The spin of six strongly repelling electrons on a seven-site cluster with 12 bonds

The seven sites have one orbital each, and the 12 bonds are 1–2–…–7, 1–4, 1–5, 2–5, 2–6, 2–7 and 3–6. The Hamiltonian is H = −Σ tᵢⱼhᵢⱼ + U Σ nᵢ↑nᵢ↓, where hᵢⱼ = Σσ (c†ᵢσ cⱼσ + h.c.) hops along a bond. The hopping tᵢⱼ is −0.3 on 6–7, and −1 on the other bonds.

This finite Hubbard model holds six electrons, and E(S) is its lowest energy with total spin S. Which spin does the ground state have at large U, and from which U on can that be proved?

Each U that suffices for the proof is rounded up, as are bounds marked ≤, and any U up to which a trial state wins is rounded down. Ratios and percentages come from the printed numbers.

The one-electron levels are −2.36363, −1.61340, −0.77948, −0.14193, 0.40837, 0.99696 and 3.49311. The fully polarized state fills the lowest six, for an energy of −3.4931 at any U. There is one hole, and the product of the matrix elements −t is positive around every loop, so Nagaoka's theorem puts that state among the lowest at U = ∞. Let T be the hopping, P project on states with no doubly occupied site, and Q = 1 − P. At U = ∞ only PTP is left.

S | multiplets in P | in Q | lowest of T | lowest of PTP
0 | 35 | 455 | −9.5130 | −3.0544
1 | 63 | 525 | −8.8755 | −3.2474
2 | 35 | 105 | −6.8537 | −3.4568
3 | 7 | 0 | −3.4931 | −3.4931

The septet wins at U = ∞, and since that state feels no repulsion, its energy E* ≈ −3.4931 is an upper bound at every U. For another spin, let γ be the height of PTP above E*, and κ the depth of T below E*, so that Q(H − E*)Q ≥ U − κ. With B = QTP, the Schur complement shows that this spin lies above E* once U > κ + ‖B(PTP − E*)⁻¹B†‖, and more crudely once U > κ + ‖B‖²/γ. For S = 2 the crude value is about 3.3606 + 15.68/0.0363. Keeping all of QHQ gives the exact U at which the spin passes E*. Each value is rounded up and verified (0.3 s in all), and covers every larger U.

S | κ | γ | ‖B‖² | U that suffices: crude | with the resolvent | with all of QHQ
0 | 6.0199 | 0.4387 | 23.48 | 59.6 | 33.1 | 26.2
1 | 5.3824 | 0.2457 | 21.82 | 94.2 | 36.6 | 30.1
2 | 3.3606 | 0.0363 | 15.68 | 436 | 72.5 | 67.8

So the ground state is a septet for every U ≥ 67.8. The crude test asks for 6.4 times that, and the resolvent for 1.07 times. Trial states show where full polarization fails. Moving the top electron to the lowest orbital with its spin reversed gains 3.3606, and costs U times the double occupancy Σ⟨nᵢ↑⟩⟨nᵢ↓⟩ = 0.664×0.060 + 0.655×0.240 + 0.840×0.238 + 0.629×0.224 + 0.730×0.148 + 0.700×0.037 + 0.782×0.054 ≈ 0.714. A Gutzwiller factor g on the doubly occupied amplitudes trades one for the other.

g | ⟨T⟩ − E* ≤ | double occupancy ≤ | beats E* for U <
1 | −3.3605 | 0.71351 | 4.70
0.7 | −3.1831 | 0.54962 | 5.79
0.5 | −2.6861 | 0.38372 | 7.00
0.3 | −1.6083 | 0.18311 | 8.78
0.2 | −0.8127 | 0.09060 | 8.97
0.1 | 0.0991 | 0.02430 | never

The best state with one reversed spin beats E* up to U = 67.7. The threshold for full polarization therefore lies between 67.7 and 67.8. The table's best Gutzwiller state gets to 13% of the latter. Uncertified values of E(S) − E*, for the spins that depend on U, are:

U | S = 0 | S = 1 | S = 2
2 | −3.809 | −3.403 | −2.128
5 | −1.978 | −1.695 | −1.059
10 | −0.810 | −0.648 | −0.414
20 | −0.150 | −0.129 | −0.106
50 | 0.219 | 0.099 | −0.013
100 | 0.332 | 0.173 | 0.012
200 | 0.386 | 0.209 | 0.024

Other electron numbers N < 7 go the same way. Near ties at U = ∞ are left undecided.

N | E* | other S | κ | γ | ‖B‖² | U with the resolvent | with all of QHQ
2 | −3.9770 (S = 1) | 0 | 0.7503 | 0.0617 | 14.64 | 44.7 | 39.9
3 | −4.9295 (S = 1/2) | 3/2 | −0.1730 | 0.1730 | 0.00 | 0 | 0
4 | −5.121 (S = 0 or 1, within 0.01) | – | – | – | – | – | –
5 | −4.844 (S = 1/2 or 3/2, within 0.01) | – | – | – | – | – | –